Order of two Bloch levels at L in a face-centred cubic lattice with space group Fd3̄m

A particle in the infinite continuum has H = −∇² + V, with

V = 3 C₁ + C₂ + 0.6 C₃
C₁ = sin(x + y) sin z + cos(x − y) cos z
C₂ = cos(2x + 2y) − cos(2x − 2y) + cyclic
C₃ = cos 4x + cos 4y + cos 4z

Lengths are in units of a/2π and energies of (2πħ/a)²/2m, for a cube of side a. Reciprocal vectors G = (h, j, l) have integer entries that are all even or all odd, and |G|² = h² + j² + l².

At Bloch vector k = (1/2, 1/2, 1/2), sector A is even under (x, y, z) → (z, y, x), and odd under (−x, −z, −y). Sector B is even under (−x, −z, −y) and (z, y, x). Bound their lowest levels, E_A and E_B, and Δ = E_B − E_A. “+ cyclic” adds the two images, under x → y → z → x, of all the terms before it in its sum.

Bounds are rounded outwards (lower ones down, upper ones up). Percentages, and bounds on Δ for this V, come from the printed numbers.

Term by term V ≥ −(3×2 + 1×6 + 0.6×3) = −13.8, and subdividing the cell proves V ≥ v = −12.1.

Sector A has symmetrized waves of kinetic energy 0.75, 2.75, 4.75, …, of which 15 are needed.

function | kinetic energy t | mean square
f₁ = sin(x/2 + y/2 + z/2) | 0.75 | 1/2
f₂ = sin(3x/2 − y/2 − z/2) + cyclic | 2.75 | 3/2
f₃ = sin(3x/2 + 3y/2 − z/2) + cyclic | 4.75 | 3/2
f₄ = sin(5x/2 + y/2 + z/2) + cyclic | 6.75 | 3/2
f₅ = sin(3x/2 + 3y/2 + 3z/2) | 6.75 | 1/2
f₆ = sin(5x/2 − 3y/2 + z/2) + sin(5x/2 + y/2 − 3z/2) + cyclic | 8.75 | 3
f₇ = sin(5x/2 − 3y/2 − 3z/2) + cyclic | 10.75 | 3/2
f₈ = sin(7x/2 − y/2 − z/2) + cyclic | 12.75 | 3/2
f₉ = sin(5x/2 + 5y/2 + z/2) + cyclic | 12.75 | 3/2
f₁₀ = sin(7x/2 + 3y/2 − z/2) + sin(7x/2 − y/2 + 3z/2) + cyclic | 14.75 | 3
f₁₁ = sin(5x/2 + 5y/2 − 3z/2) + cyclic | 14.75 | 3/2
f₁₂ = sin(7x/2 − 5y/2 − z/2) + sin(7x/2 − y/2 − 5z/2) + cyclic | 18.75 | 3
f₁₃ = sin(9x/2 + y/2 + z/2) + cyclic | 20.75 | 3/2
f₁₄ = sin(9x/2 − 3y/2 + z/2) + sin(9x/2 + y/2 − 3z/2) + cyclic | 22.75 | 3
f₁₅ = sin(11x/2 − y/2 − z/2) + cyclic | 30.75 | 3/2

C₁f₁ = (1/4) f₁ + (1/4) f₂ + (1/4) f₃ − (1/4) f₅
C₂f₁ = −(1/2) f₃ − (1/2) f₆ + (1/2) f₉
C₃f₁ = −(1/2) f₈ + (1/2) f₁₃
Vf₁ = 0.75 f₁ + 0.75 f₂ + 0.25 f₃ − 0.75 f₅ − 0.5 f₆ − 0.3 f₈ + 0.5 f₉ + 0.3 f₁₃
C₁f₂ = (3/4) f₁ − (1/2) f₂ + (1/4) f₃ − (1/4) f₄ + (1/4) f₆ + (1/4) f₇
C₂f₂ = −f₂ − f₄ + (3/2) f₅ + f₇ + (1/2) f₁₀ − (1/2) f₁₁ − (1/2) f₁₂
C₃f₂ = −(1/2) f₄ + (1/2) f₁₀ − (1/2) f₁₄ + (1/2) f₁₅
Vf₂ = 2.25 f₁ − 2.5 f₂ + 0.75 f₃ − 2.05 f₄ + 1.5 f₅ + 0.75 f₆ + 1.75 f₇ + 0.8 f₁₀ − 0.5 f₁₁ − 0.5 f₁₂ − 0.3 f₁₄ + 0.3 f₁₅

So f₁ has energy θ = 0.75 + 0.75 = 1.5, and squared couplings (after normalization) w₂ = 0.75²×3 = 1.6875, w₃ = 0.25²×3 = 0.1875, w₅ = 0.75² = 0.5625, w₆ = 0.5²×6 = 1.5, w₈ = 0.3²×3 = 0.27, w₉ = 0.5²×3 = 0.75 and w₁₃ = 0.3²×3 = 0.27. Orthogonal to f₁ and f₂, H ≥ t + v ≥ 4.75 − 12.1 = −7.35. So E = −7.48 is a lower bound if the Schur complement of H − E on f₁ and f₂ is nonnegative. Each other function lowers that by at most the product of its couplings over t + v − E, which leaves 1/2 × [[a, b], [b, c]], with
a = 8.98 − 0.1875/0.13 − 0.5625/2.13 − 1.5/4.13 − 1.02/8.13 − 0.27/16.13 ≥ 6.768
c = 23.19 − 1.6875/0.13 − 14.8575/2.13 − 3.375/4.13 − 9.1875/6.13 − 4.59/10.13 − 1.5/14.13 − 0.54/18.13 − 0.27/26.13 ≥ 0.318
|b| = |2.25 − 0.5625/0.13 + 1.125/2.13 + 2.25/4.13| ≤ 1.004
As a > 0 and ac ≥ b², E_A ≥ −7.48. From above, f₁ + u f₂ has energy (1.5 + 4.5 u + 0.75 u²)/(1 + 3 u²), and u = −0.92 gives E_A ≤ −0.56.

Sector B starts at t = 0.75, 2.75, 4.75, …, of which 15 are needed.

function | t | mean square
g₁ = cos(x/2 + y/2 + z/2) | 0.75 | 1/2
g₂ = cos(3x/2 − y/2 − z/2) + cyclic | 2.75 | 3/2
g₃ = cos(3x/2 + 3y/2 − z/2) + cyclic | 4.75 | 3/2
g₄ = cos(5x/2 + y/2 + z/2) + cyclic | 6.75 | 3/2
g₅ = cos(3x/2 + 3y/2 + 3z/2) | 6.75 | 1/2
g₆ = cos(5x/2 − 3y/2 + z/2) + cos(5x/2 + y/2 − 3z/2) + cyclic | 8.75 | 3
g₇ = cos(7x/2 − y/2 − z/2) + cyclic | 12.75 | 3/2
g₈ = cos(5x/2 + 5y/2 + z/2) + cyclic | 12.75 | 3/2
g₉ = cos(5x/2 + 5y/2 − 3z/2) + cyclic | 14.75 | 3/2
g₁₀ = cos(7x/2 + 3y/2 + 3z/2) + cyclic | 16.75 | 3/2
g₁₁ = cos(9x/2 + y/2 + z/2) + cyclic | 20.75 | 3/2
g₁₂ = cos(7x/2 − 5y/2 + 3z/2) + cos(7x/2 + 3y/2 − 5z/2) + cyclic | 20.75 | 3
g₁₃ = cos(9x/2 − 3y/2 − 3z/2) + cyclic | 24.75 | 3/2
g₁₄ = cos(7x/2 + 7y/2 − z/2) + cyclic | 24.75 | 3/2
g₁₅ = cos(11x/2 + 3y/2 − z/2) + cos(11x/2 − y/2 + 3z/2) + cyclic | 32.75 | 3

C₁g₁ = −(1/4) g₁ + (1/4) g₂ + (1/4) g₃ − (1/4) g₅
C₂g₁ = (1/2) g₃ − (1/2) g₆ + (1/2) g₈
C₃g₁ = (1/2) g₇ + (1/2) g₁₁
Vg₁ = −0.75 g₁ + 0.75 g₂ + 1.25 g₃ − 0.75 g₅ − 0.5 g₆ + 0.3 g₇ + 0.5 g₈ + 0.3 g₁₁
C₁g₃ = (3/4) g₁ − (1/4) g₂ + (1/2) g₄ + (1/4) g₆ − (1/4) g₈ + (1/4) g₉
C₂g₃ = (3/2) g₁ − g₃ + (1/2) g₆ − g₇ + g₁₀ − (1/2) g₁₂ + (1/2) g₁₄
C₃g₃ = (1/2) g₆ + (1/2) g₁₀ + (1/2) g₁₃ + (1/2) g₁₅
Vg₃ = 3.75 g₁ − 0.75 g₂ − g₃ + 1.5 g₄ + 1.55 g₆ − g₇ − 0.75 g₈ + 0.75 g₉ + 1.3 g₁₀ − 0.5 g₁₂ + 0.3 g₁₃ + 0.5 g₁₄ + 0.3 g₁₅

Here θ = 0.75 − 0.75 = 0, and w₂ = 0.75²×3 = 1.6875, w₃ = 1.25²×3 = 4.6875, w₅ = 0.75² = 0.5625, w₆ = 0.5²×6 = 1.5, w₇ = 0.3²×3 = 0.27, w₈ = 0.5²×3 = 0.75 and w₁₁ = 0.3²×3 = 0.27. Keeping g₁ and g₃, with E = −9.66 below 2.75 − 12.1:
a = 9.66 − 1.6875/0.31 − 0.5625/4.31 − 1.5/6.31 − 1.02/10.31 − 0.27/18.31 ≥ 3.734
c = 40.23 − 1.6875/0.31 − 6.75/4.31 − 14.415/6.31 − 4.6875/10.31 − 1.6875/12.31 − 5.07/14.31 − 1.5/18.31 − 1.02/22.31 − 0.54/30.31 ≥ 29.844
|b| = |3.75 + 1.6875/0.31 + 4.65/6.31 + 2.025/10.31| ≤ 10.127
As a > 0 and ac ≥ b², E_B ≥ −9.66. From above, g₁ + u g₃ has energy (7.5 u + 11.25 u²)/(1 + 3 u²), and u = −0.26 gives E_B ≤ −0.98.

So far −9.1 ≤ Δ ≤ 6.5, which leaves the order open. Now let P project on a sector's n functions of least kinetic energy, listed above or not. Ritz's upper bound ignores the rest. Schur's lower bound keeps the couplings to them, but lowers V to −12.1 among them. Aronszajn's lowers W = V + 12.1 ≥ 0 to WP(PWP)⁻¹PW, and also bounds the second level, which Temple's inequality needs.

sector | n | Ritz (upper) | Schur | Aronszajn | Temple | (upper − best lower)/splitting | time
A | 1 | 1.50 | −9.52 | −9.38 | no bound | 3503% | 3 ms
A | 3 | −0.60 | −6.63 | −5.83 | no bound | 1684% | 3 ms
A | 7 | −1.89 | −3.09 | −2.83 | −6.21 | 303% | 4 ms
A | 16 | −2.31 | −2.45 | −2.44 | −2.89 | 42% | 5 ms
A | 39 | −2.3990 | −2.4005 | −2.4004 | −2.4144 | 0.45% | 8 ms
A | 86 | −2.4001628 | −2.4001660 | −2.4001659 | −2.4002305 | 0.0010% | 13 ms
B | 1 | 0.00 | −9.60 | −9.39 | no bound | 3023% | 4 ms
B | 3 | −1.46 | −6.21 | −5.62 | no bound | 1339% | 4 ms
B | 7 | −2.21 | −3.60 | −3.26 | −4.74 | 338% | 4 ms
B | 16 | −2.658 | −2.739 | −2.730 | −2.916 | 23% | 5 ms
B | 39 | −2.7092 | −2.7112 | −2.7111 | −2.7229 | 0.61% | 7 ms
B | 86 | −2.7107541 | −2.7107579 | −2.7107578 | −2.7108073 | 0.0012% | 16 ms

Hence −0.3105950 ≤ Δ ≤ −0.3105882, and B is lower. Among all the levels at this k (uncertified), E_A is band 2 and E_B is band 1.

First-order perturbation theory gives Δ = −1.5. Second order gives 1.5 − 1.6875/2 − 0.1875/4 − 0.5625/6 − 1.5/8 − 1.02/12 − 0.27/20 ≈ 0.230 for A, which is provably too high, by about 847% of |Δ|. For B it gives 0 − 1.6875/2 − 4.6875/4 − 0.5625/6 − 1.5/8 − 1.02/12 − 0.27/20 ≈ −2.395, which is provably too high, by about 102% of |Δ|.

With λV in place of V, the two unrounded second-order sums predict Δ ≈ −1.5 λ − 1.125 λ².

λ | predicted | certified Δ
−1 | 0.375 | [0.628, 0.629]
0.25 | −0.445 | [−0.415, −0.414]
0.5 | −1.03 | [−0.599, −0.598]
1 | −2.63 | [−0.311, −0.310]
2 | −7.50 | [−0.0607, −0.0606]
4 | −24.0 | [−0.00401, −0.00400]